Electrons at fillings 1/5, 2/5 and 3/5 of bilayer graphene's N = 2 Landau level, with Yukawa repulsion

Spin-polarized electrons on the infinite plane are confined to bilayer graphene's N = 2 Landau level, with ν particles per flux quantum. Lengths are in magnetic lengths ℓ, and energies in e²/ℓ. The pair potential is v(r) = exp(−0.15r)/r, with transform v̂(k) = 2π/√(k² + 0.0225). The level's form factor is F = 1 − (1/2)x + (1/16)x², with x = k². We bound ε, the least interaction energy per particle less the uniform mean field, in this projected model.

Bounds are rounded outwards: lower ones and their terms down, and upper ones (the trial states' energies) up. Gaps and percentages come from the printed numbers.

The guiding centres Rⱼ have a structure factor s = ⟨|Σⱼ exp(ik·Rⱼ)|²⟩/N ≥ 0, averaged over angles and without the mean density's peak. Write x = k² and [f] = ∫s f exp(−x/2) dx. A particle has on average aₘ = 2ν − 2(−1)ᵐ + [Lₘ] ≥ 0 partners of relative angular momentum m, with Laguerre's Lₘ(x). The statistics make aₘ = 0 for even m. Pairs of holes can't be negative in number either, so aₘ ≥ 8 − 4/ν for odd m. With U = (1 − (1/2)x + (1/16)x²)² v̂/(4π), ε = ε₀ + [U]/2, where ε₀ = −½∫U exp(−x/2) dx = −0.31039, rounded down. Since s ≥ 0, any W ≤ U has [W] ≤ [U]. A certificate is a W whose moment the constraints bound from below. Interval arithmetic proves each inequality for all x > 0.

Those are the pair constraints. For three-fermion operators O, ⟨O†O + OO†⟩ ≥ 0 gives matrix conditions on the same unknowns. T2 is for a pair with odd m and a hole with angular momentum j about it, up to some m + j. Its diagonal is aₘ/4 + [ψ] ≥ 1, where ψ = 2(i!/(i + l)!) xˡ Lᵢ⁽ˡ⁾(x)² exp(−x/2), i = min(m, j) and l = |m − j|. T1 is for three particles, up to some total angular momentum, and starts with 3a₁ + a₃ ≥ 16 − 16/(3ν).

ν = 1/5.
W = 0.2036L₀ + 0.1178L₁ + 0.0713L₂ + 0.0217L₃ + 0.0214L₄ + 0.0043L₅ = 0.4401 − 0.4326x + 0.3078x²/2 − 0.1503x³/6 + 0.0429x⁴/24 − 0.0043x⁵/120 ≤ U

x | 0.5 | 1 | 1.5 | 2 | 4 | 5.7 | 10 | 13.8
U | 0.4055 | 0.1565 | 0.0618 | 0.0220 | 0 | 0.0068 | 0.7996 | 4.846
W | 0.2593 | 0.1381 | 0.0617 | 0.0176 | −0.0102 | 0.0067 | 0.7458 | 4.839

So [W] = 0.305 − 0.8802ν + 0.1178a₁ + 0.0217a₃ + 0.0043a₅, and ε ≥ −0.31039 + 0.06448 = −0.24591.

ν = 2/5.
W = 0.0806L₀ + 0.0414L₁ + 0.0286L₂ + 0.0118L₄ + 0.001L₅ = 0.1634 − 0.1508x + 0.1094x²/2 − 0.0572x³/6 + 0.0168x⁴/24 − 0.001x⁵/120 ≤ U

x | 0.5 | 1 | 2 | 2.7 | 4 | 6.8 | 10 | 15
U | 0.4055 | 0.1565 | 0.0220 | 0.0034 | 0 | 0.0460 | 0.7996 | 7.378
W | 0.1005 | 0.0585 | 0.0153 | 0.0034 | −0.0041 | 0.0452 | 0.7587 | 7.143

So [W] = 0.1572 − 0.3268ν + 0.0414a₁ + 0.001a₅, and ε ≥ −0.31039 + 0.01324 = −0.29715.

ν = 3/5. Use the same certificate.

So [W] ≥ 0.01765 + 0.0414(a₁ − 4/3) + 0.001(a₅ − 4/3), and ε ≥ −0.31039 + 0.00882 = −0.30157.

Upper bounds come from Hartree–Fock states. Uniform occupation gives νε₀, and each density wave adds its direct energy less its exchange. Laughlin's 1/p state has aₘ = 0 for m < p, so its energy is at most the largest that the constraints then allow. One crystal with nearly the same aₘ as another is left out.

State | ν = 1/5 | ν = 2/5 | ν = 3/5
uniform occupation | −0.0620 | −0.1241 | −0.1862
stripes | −0.1886 (period 5.2) | −0.2379 (period 4.4) | −0.2621 (period 4.4)
triangular Wigner crystal | −0.2249 | −0.2554 | −0.2737 (of holes)
triangular crystal of 2-particle bubbles | −0.1487 | −0.2393 | −0.2630 (of holes)
Laughlin fluid | −0.0217 (1/5) | – | –
triangular crystal of 3-particle bubbles | – | −0.2123 | −0.2450 (of holes)
triangular crystal of 4-particle bubbles | – | −0.1813 | −0.2243 (of holes)
domains of Laughlin's 1/3 and 2/3 | – | 0.0311 | −0.0827

Optimized lower bounds follow, first from the pair constraints up to a given m, and last with one group of them left out.

Constraints | ν = 1/5 | ν = 2/5 | ν = 3/5 | Time
s ≥ 0 alone | −0.3104 | −0.3104 | −0.3104 | –
m ≤ 1 | −0.3055 | −0.3103 | −0.3103 | 0.03 s
m ≤ 3 | −0.2733 | −0.3059 | −0.3074 | 0.07 s
m ≤ 5 | −0.2458 | −0.2970 | −0.3015 | 0.05 s
m ≤ 7 | −0.2437 | −0.2961 | −0.3009 | 0.05 s
m ≤ 11 | −0.2437 | −0.2961 | −0.3008 | 0.09 s
m ≤ 15 | −0.2434 | −0.2959 | −0.3007 | 0.1 s
m ≤ 19 | −0.2432 | −0.2959 | −0.3007 | 0.1 s
pairs and T1 to 15 | −0.2432 | −0.2954 | −0.3004 | 0.2 s
pairs and T2 to 4 | −0.2432 | −0.2959 | −0.3007 | 0.1 s
pairs and T2 to 10 | −0.2426 | −0.2888 | −0.2960 | 0.4 s
pairs and T1 to 15 and T2 to 16 | −0.2408 | −0.2870 | −0.2948 | 1.4 s
m ≤ 19 without the statistics' zeros | −0.2434 | −0.2965 | −0.3011 | –
m ≤ 19 without aₘ ≥ 0 | −0.3067 | −0.3077 | −0.3007 | –
m ≤ 19 without hole pairs | – | – | −0.3086 | –

With gaps relative to the best trial state's gain over uniform occupation:
At ν = 1/5, −0.2408 ≤ ε ≤ −0.2249 (9.8%); T1 and T2 close 13% of the gap that pairs leave.
At ν = 2/5, −0.2870 ≤ ε ≤ −0.2554 (24%); T1 and T2 close 22% of the gap that pairs leave.
At ν = 3/5, −0.2948 ≤ ε ≤ −0.2737 (24%); T1 and T2 close 22% of the gap that pairs leave.

The first amplitudes at the relaxations' optima are uncertified, and 0 means under 0.0005.

m | 1 | 3 | 5 | 7
pseudopotential Vₘ | 0.350 | 0.191 | 0.129 | 0.0929
ν = 1/5: aₘ with pair constraints | 0 | 0 | 0 | 0.83
with T1 and T2 | 0 | 0 | 0.29 | 1.29
in the best trial state | 0.01 | 0.17 | 0.71 | 1.38
ν = 2/5: aₘ with pair constraints | 0 | 2.82 | 0.93 | 4.26
with T1 and T2 | 0.06 | 3.00 | 1.67 | 0.73
in the best trial state | 0.58 | 2.01 | 2.12 | 1.28
ν = 3/5: aₘ with pair constraints | 1.33 | 3.21 | 1.95 | 4.17
with T1 and T2 | 1.37 | 3.33 | 2.45 | 1.82
in the best trial state | 1.72 | 2.67 | 2.74 | 2.19